A two-dimensional donor at the focus of a hard half ellipse

Let r₁ and r₂ be the distances from z = −0.5 and z = 0.5 on the axis. An electron is kept to r₁ + r₂ < 2 and z > 0, with ψ = 0 on the boundary and H = −½∇² − 1/r₂, in effective atomic units. Enclose E, the lowest level that is even in y, in the continuum (y, z) plane.

Bounds are rounded outwards (lower ones down, upper ones up), as are the least and greatest ratios before they are added. Gaps come from the printed numbers.

Removing the wall gives E ≥ −2. The disc of radius 0.5 about the nucleus fits inside, so a local-energy bound in it gives E ≤ 3.908. The disc of radius 1 contains the cavity, so a local-energy bound in it gives E ≥ −1.350.

With ξ, η = (r₁ ± r₂) and ψ = f(ξ)g(η), 2r₁r₂(H − ε)ψ/ψ = α(ξ) + β(η), where
  αf = (1 − ξ²)f″ − ξf′ − (½εξ² + ξ)f,
  βg = (η² − 1)g″ + ηg′ + (½εη² − η)g.
For positive f and g that vanish at the wall, min α + min β ≥ 0 proves E ≥ ε, and max α + max β ≤ 0 proves E ≤ ε, since (H − ε)ψ/ψ then has one sign (Barta). Put ξ = 1 + t in f and η = 1 − t in g, with derivatives in t from now on. When a quotient's numerator and denominator are expanded in t^j(1 − t)^(n − j), it is a weighted mean of the ratios of their coefficients.

At ε = 1.64:
  αf = −(2t + t²)f″ − (1 + t)f′ − (1.82 + 2.64t + 0.82t²)f, and a finite α needs f″(1) = −(2/3)f′(1),
  f = (1 − t)(84 − 5t − 12t² + 2t³) = 84 − 89t − 7t² + 14t³ − 2t⁴,
  α = (−63.88 + 7.34t + 4.16t² + 0.14t³ + 4.56t⁴ − 1.64t⁵)/(84 − 5t − 12t² + 2t³),
  with ratios −63.88/84 ≈ −0.76048, −312.06/415 ≈ −0.75195, −605.28/808 ≈ −0.74911, −582.14/776 ≈ −0.75018, −272.72/368 ≈ −0.74109, −49.32/69 ≈ −0.71478.
  βg = −(2t − t²)g″ − (1 − t)g′ − (0.18 + 0.64t − 0.82t²)g, and a finite β needs g″(1) = 0,
  g = (1 − t)(159 + 9t − 10t² + 2t³ + t⁵) = 159 − 150t − 19t² + 12t³ − 2t⁴ + t⁵ − t⁶,
  β = (121.38 + 10.62t − 15.58t² + 35.42t³ − 64.48t⁴ + 37.46t⁵ − 0.64t⁶ + 0.82t⁷)/(159 + 9t − 10t² + 2t³ + t⁵),
  with ratios 121.38/159 ≈ 0.76340, 860.28/1122 ≈ 0.76674, 2597.12/3383 ≈ 0.76770, 4365.12/5652 ≈ 0.77231, 4382.1/5653 ≈ 0.77518, 2609.02/3387 ≈ 0.77030, 858/1127 ≈ 0.76131, 125/161 ≈ 0.77640.
Since −0.7605 + 0.7613 > 0, E ≥ 1.64.

At ε = 1.8:
  αf = −(2t + t²)f″ − (1 + t)f′ − (1.9 + 2.8t + 0.9t²)f,
  f = (1 − t)(29 − t − 5t² + t³) = 29 − 30t − 4t² + 6t³ − t⁴,
  α = (−25.1 + 4.7t − 3.8t² − 3t³ + 1.7t⁴ − 0.9t⁵)/(29 − t − 5t² + t³),
  with ratios −25.1/29 ≈ −0.8655, −120.8/144 ≈ −0.8389, −236/281 ≈ −0.8399, −237.2/270 ≈ −0.8785, −122.4/128 ≈ −0.9563, −26.4/24 ≈ −1.1000.
  βg = −(2t − t²)g″ − (1 − t)g′ − (0.1 + 0.8t − 0.9t²)g,
  g = (1 − t)(99 + 7t − 6t² − t³ + 2t⁴) = 99 − 92t − 13t² + 5t³ + 3t⁴ − 2t⁵,
  β = (82.1 − 1.9t + 35.1t² − 76.8t³ + 45.2t⁴ − 2.5t⁵ + 1.8t⁶)/(99 + 7t − 6t² − t³ + 2t⁴),
  with ratios 82.1/99 ≈ 0.8293, 490.7/601 ≈ 0.8165, 1257.1/1514 ≈ 0.8303, 1686.6/2025 ≈ 0.8329, 1237.9/1518 ≈ 0.8155, 481/606 ≈ 0.7937, 83/101 ≈ 0.8218.
Since −0.838 + 0.833 < 0, E ≤ 1.8.

Polynomials fitted to flatten α and β do better, and are checked exactly. Numerical solutions guide the fits and each ε. The ranges are taken at ε ≈ E, and gaps are relative to the rise 3.67 above the free level. Degree 2 gave no enclosure.
degree | range of α | range of β | lower | upper | relative gap | seconds
3 | 0.26 | 0.27 | 0.7 | 3.3 | 0.71 | 0.2
4 | 0.0048 | 0.051 | 1.57 | 1.81 | 0.065 | 0.2
6 | 5.4e-5 | 0.0019 | 1.6707 | 1.6779 | 0.0020 | 0.2
8 | 4.7e-7 | 6.6e-5 | 1.67407 | 1.67433 | 7.1e-5 | 0.2
11 | 5.8e-10 | 4.0e-7 | 1.6741969 | 1.6741985 | 4.4e-7 | 0.2
α and β approach the separation constants −0.7788 and 0.7788 (uncertified).

Scaling the wall and both foci together:
focus's z | lower | upper
0.35 | 7.6124 | 7.6125
0.45 | 2.9359 | 2.9360
0.5 | 1.6741 | 1.6742
0.7 | −0.6865 | −0.6864